Sums of squares for a spin-½ chain with XXZ, ZXX, XYY, YYX and X terms

Each site n ∈ ℤ has a spin ½, with Pauli matrices Xₙ, Yₙ, Zₙ, and

H = Σₙ [−XₙXₙ₊₁Zₙ₊₂ − ZₙXₙ₊₁Xₙ₊₂ + 0.25 (XₙYₙ₊₁Yₙ₊₂ + YₙYₙ₊₁Xₙ₊₂) + Xₙ].

Bound the ground-state energy per site, e, by writing H as a constant plus squares.

Bounds are rounded outwards (lower ones down, upper ones up), but values after ≈ are rounded to the nearest. Gaps come from the printed numbers.

Term by term, e ≥ −3.5. Anticommuting terms do better, with a term shared among its translates where that helps: (−X₁X₂Z₃ + 0.25X₂Y₃Y₄ + X₃)² = 2.0625, (−(1/3)Z₁X₂X₃ − (1/3)Z₂X₃X₄ − (1/3)Z₃X₄X₅)² = 1/3 and ((1/12)Y₁Y₂X₃ + (1/12)Y₂Y₃X₄ + (1/12)Y₃Y₄X₅)² = 1/48, so e ≥ −√2.0625 − √(1/3) − √(1/48) ≥ −2.158.

A square A†A has a nonnegative mean, and a Pauli string's lies in [−1, 1]. Write ≃ for equality once summed over translates.
A = 3 + 2X₃ + X₁Y₂Y₃ − 2Z₃X₄X₅ has A†A = 18 + 12X₃ + 6X₁Y₂Y₃ − 12Z₃X₄X₅ ≃ 18 + 12X₁ + 6X₁Y₂Y₃ − 12Z₁X₂X₃.
B = 3 + 2X₂ + Y₁Y₂X₃ − 2Z₂X₃X₄ has B†B = 18 + 12X₂ + 6Y₁Y₂X₃ − 12Z₂X₃X₄ ≃ 18 + 12X₁ + 6Y₁Y₂X₃ − 12Z₁X₂X₃.
C = 5 − 3X₁X₂Z₃ − 3X₂X₃Z₄ − 3X₃X₄Z₅ has C†C = 52 − 30X₁X₂Z₃ − 30X₂X₃Z₄ − 30X₃X₄Z₅ ≃ 52 − 90X₁X₂Z₃.
The summand of H is then ≃ (1/24) A†A + (1/24) B†B + (1/90) C†C − 187/90, so e ≥ −187/90 ≈ −2.0778.

Matrix-product states of bond dimension χ give e ≤ −1.826 (χ = 2), −1.858 (χ = 4) and −1.859 (χ = 8 to 32). From its unrounded means, the best has ⟨A†A⟩ = 1.37, ⟨B†B⟩ = 1.37 and ⟨C†C⟩ = 9.4. With their weights these contribute 0.057 + 0.057 + 0.104 = 0.218, which up to rounding is its excess over −187/90. The best product state found has −1.616, which puts the correlation energy at about 0.243. Gaps to −1.859 below are fractions of that.

A semidefinite program finds the best squares built from all strings, of limited length, in a window of sites, with leftover terms of H bounded by their size:

most factors | most sites spanned | window | strings | e ≥ | gap | time
1 | 1 | 4 | 13 | −3.5 | 675% | 0.02 s
1 | 1 | 12 | 37 | −3.5 | 675% | 0.03 s
2 | 2 | 4 | 40 | −2.043 | 76% | 0.04 s
2 | 2 | 10 | 112 | −1.959 | 41% | 0.4 s
2 | 3 | 6 | 100 | −1.884 | 10% | 0.3 s
3 | 3 | 4 | 112 | −2.027 | 69% | 0.2 s
3 | 3 | 6 | 208 | −1.873 | 5.8% | 4 s
2 | 3 | 10 | 184 | −1.872 | 5.3% | 3 s

So −1.872 ≤ e ≤ −1.859. The lower bound comes from the row (2, 3, 10), by a separate certificate that is not printed. The row (2, 3, 6) falls from −1.884 to −1.895 when the squares may not use Xₙ anywhere, −1.889 without ZₙXₙ₊₁, −1.889 without XₙZₙ₊₁, −1.887 without YₙXₙ₊₁, −1.887 without XₙYₙ₊₁, −1.886 without Yₙ, −1.886 without Zₙ and −1.886 without XₙXₙ₊₁. Other strings, which it uses no more than these, were not tested.

uncertified mean | best row's optimum | trial state
XₙXₙ₊₁Zₙ₊₂ | 0.490 | 0.474
ZₙXₙ₊₁Xₙ₊₂ | 0.490 | 0.474
XₙYₙ₊₁Yₙ₊₂ | −0.281 | −0.273
YₙYₙ₊₁Xₙ₊₂ | −0.281 | −0.273
Xₙ | −0.750 | −0.776